Delsarte–Yudin bounds for 66 axes on ℝP³ with the Coulomb repulsion 1/r

N = 66 undirected axes in ℝ⁴ act as classical particles. Two at an angle θ have the distance r = sin θ. (As unit quaternions they are orientations of a rigid body, and θ is half the rotation angle.) The energy E sums 1/r over all 2145 pairs, and E₀ is its minimum.

Bounds are rounded outwards (lower ones down, upper ones up). Gaps come from the printed bounds.

With t = cos²θ, a pair has f(t) = 1/(1 − t)^(1/2). The zonal polynomials of ℝP³ are P₁ = (4t − 1)/3, P₂ = (16t² − 12t + 1)/5, P₃ = (64t³ − 80t² + 24t − 1)/7, P₄ = (256t⁴ − 448t³ + 240t² − 40t + 1)/9, P₅ = (1024t⁵ − 2304t⁴ + 1792t³ − 560t² + 60t − 1)/11, P₆ = (4096t⁶ − 11264t⁵ + 11520t⁴ − 5376t³ + 1120t² − 84t + 1)/13, … By the addition theorem, each structure factor S_k = 1 + (1/33) Σ_pairs P_k(t) is a sum of squares. For h = Σ c_k P_k,
E = 2178 c₀ − 33 h(1) + Σ_pairs (f − h) + 33 Σ_(k≥1) c_k S_k,
so E₀ ≥ 2178 c₀ − 33 h(1) if h ≤ f and c₁, c₂, … ≥ 0.

Where should h touch f? The uniform moments are ⟨t^j⟩ = 1/4, 1/8, 5/64, 7/128, 21/512, 33/1024, … If S₁ to S_m vanished, a particle's 65 partners would have Σ t^j = 66⟨t^j⟩ − 1 = 31/2, 29/4, 133/32, 167/64, 437/256, 577/512, … up to j = m. Rule m, the Gauss or Radau quadrature for these sums, puts w partners at each root t of a polynomial. As f's derivatives are nonnegative, its Hermite interpolant there is an h ≤ f. Each has c_k ≥ 0, and proves E₀ ≥ 33 Σ w f. The last column is the rule's own 1 + Σ w P_(m+1)(t), which no real configuration can make negative. All entries are calculated from the unrounded t and w.
m | polynomial | t (w) | f(t) | lower bound | S_(m+1)
1 | 130t − 31 | 0.238 (65) | 1.146 | 2457 | −11
2 | t(62t − 29) | 0 (31.86), 0.468 (33.14) | 1.000, 1.371 | 2550.3 | −7.0
3 | 448t² − 306t + 23 | 0.086 (45.61), 0.597 (19.39) | 1.046, 1.575 | 2582.3 | −4.1
4 | t(368t² − 320t + 51) | 0 (20.06), 0.210 (31.46), 0.659 (13.48) | 1.000, 1.125, 1.713 | 2592.32 | −1.3
5 | 992t³ − 960t² + 204t − 5 | 0.028 (28.23), 0.266 (24.7), 0.674 (12.08) | 1.014, 1.167, 1.750 | 2593.710 | 2.9
At m = 6, the rule has a root outside (0, 1). Rule 5 has S₇ = 3.5, S₈ = −3.3, S₉ = 2.5, S₁₀ = 0.46, S₁₁ = 1.6.

For an explicit h of degree 5, round the nodes to 0.03, 0.03, 0.27, 0.27, 0.67, 0.67 (doubled where h is tangent). Calculated unrounded and shown to 6 decimals, f's divided differences are
order 0: 1.015346, 1.015346, 1.170411, 1.170411, 1.740777, 1.740777
order 1: 0.523374, 0.646105, 0.801652, 1.425913, 2.63754
order 2: 0.51138, 0.648109, 1.560653, 3.029069
order 3: 0.569707, 1.425849, 3.671041
order 4: 1.337722, 3.508112
order 5: 3.391235
h = 1.015346 + 0.523374(t − 0.03) + 0.51138(t − 0.03)² + 0.569707(t − 0.03)²(t − 0.27) + 1.337722(t − 0.03)²(t − 0.27)² + 3.391235(t − 0.03)²(t − 0.27)²(t − 0.67)
= 0.999905 + 0.507197t + 0.207661t² + 1.4905t³ − 2.969147t⁴ + 3.391235t⁵
= 1.245826 + 1.045934 P₁ + 0.729205 P₂ + 0.40609 P₃ + 0.163868 P₄ + 0.036429 P₅.
Here f − h = (t − 0.03)²(t − 0.27)²(t − 0.67)² f⁽⁶⁾(ξ)/720 ≥ 0, h(1) = 3.627352 and E₀ ≥ 2593.70.

Rule 5 violates S₈ ≥ 0. Linear programs go further, with h ≤ f proved in interval arithmetic.
degree | k > 5 held at S_k ≈ 0 | nearest shells t (w) with w ≥ 0.01, uncertified | lower bound | next S_k ≤ −0.002 (k ≤ 20) | seconds
8 | 8 | 0.087 (18.89), 0.293 (20.12), 0.676 (11.78) | 2593.856 | S₉ = −1.4 | 0.03
9 | 8, 9 | 0.155 (17.77), 0.325 (14.31), 0.678 (11.55) | 2593.932 | S₁₂ = −0.54 | 0.03
12 | 8, 9, 12 | 0.16 (17.55), 0.328 (13.85), 0.678 (11.54) | 2593.935 | S₁₅ = −0.25 | 0.05
15 | 8, 9, 12, 15 | 0.162 (17.42), 0.328 (13.78), 0.678 (11.54) | 2593.935 | S₁₈ = −0.20 | 0.04
20 | 8, 9, 12, 15, 18 | 0.162 (17.31), 0.328 (13.77), 0.678 (11.54) | 2593.935 | – | 0.1

The best of 1000 numerical descents has, numerically, 6 kinds of site (12 + 12 + 12 + 12 + 12 + 6), with t from 0 to 0.738. Its verified energy gives 2593.935 ≤ E₀ ≤ 2594.469. Random positions average 2731.1, so the correlation energy (the amount that the upper bound saves) is 136.6. Relative to the correlation energy, the gap is 101% at degree 1, 32% at 2, 8.9% at 3, 1.6% at 4, 0.56% at 5, 0.45% at 8, 0.39% at 9, 0.39% at 12, 0.39% at 15 and 0.39% at 20.

Of the remaining gap of 0.534, Σ (f − h) supplies 63.8% (all shares are uncertified, and from unrounded values). Here the trial's pairs are assigned to the relaxed optimum's nearest shell in t:
r | partners, relaxed | partners, trial | share of gap
0.567 | 11.5 | 12.36 | 59.9%
0.820 | 13.8 | 13.09 | 3.7%
0.915 | 17.3 | 16.18 | 0.2%
0.973 | 1.95 | 5.64 | under 0.1%
0.992 | 16.3 | 5.45 | under 0.1%
1.000 | 4.15 | 12.27 | under 0.1%
The S_k supply 36.2%, with 2.0% from those that the next table leaves out. Forbidding P_k at degree 20 adds the last column to the relative gap. A 0 means zero within the solvers' tolerance.
k | c_k | relaxed S_k | trial S_k | share of gap | loss
1 | 1.05 | 0 | 0 | 0% | 285%
2 | 0.739 | 0 | 2.5×10⁻⁵ | 0.1% | 86%
3 | 0.419 | 0 | 0.00096 | 2.5% | 28%
4 | 0.175 | 0 | 0.00026 | 0.3% | 8.1%
5 | 0.0423 | 0 | 0.063 | 16.4% | 0.72%
6 | 0 | 3.5 | 3.8 | 0% | 0
7 | 0 | 1.5 | 0.61 | 0% | 0
8 | 0.00404 | 0 | 0.42 | 10.5% | 0.15%
9 | 0.00220 | 0 | 0.33 | 4.4% | 0.054%

No slack term can exceed the gap, so a ground state has every r ≥ 0.29 (by interval bounds on the last f − h; the trial's least is 0.512) and S₁ ≤ 0.534/(33c₁) ≤ 0.016.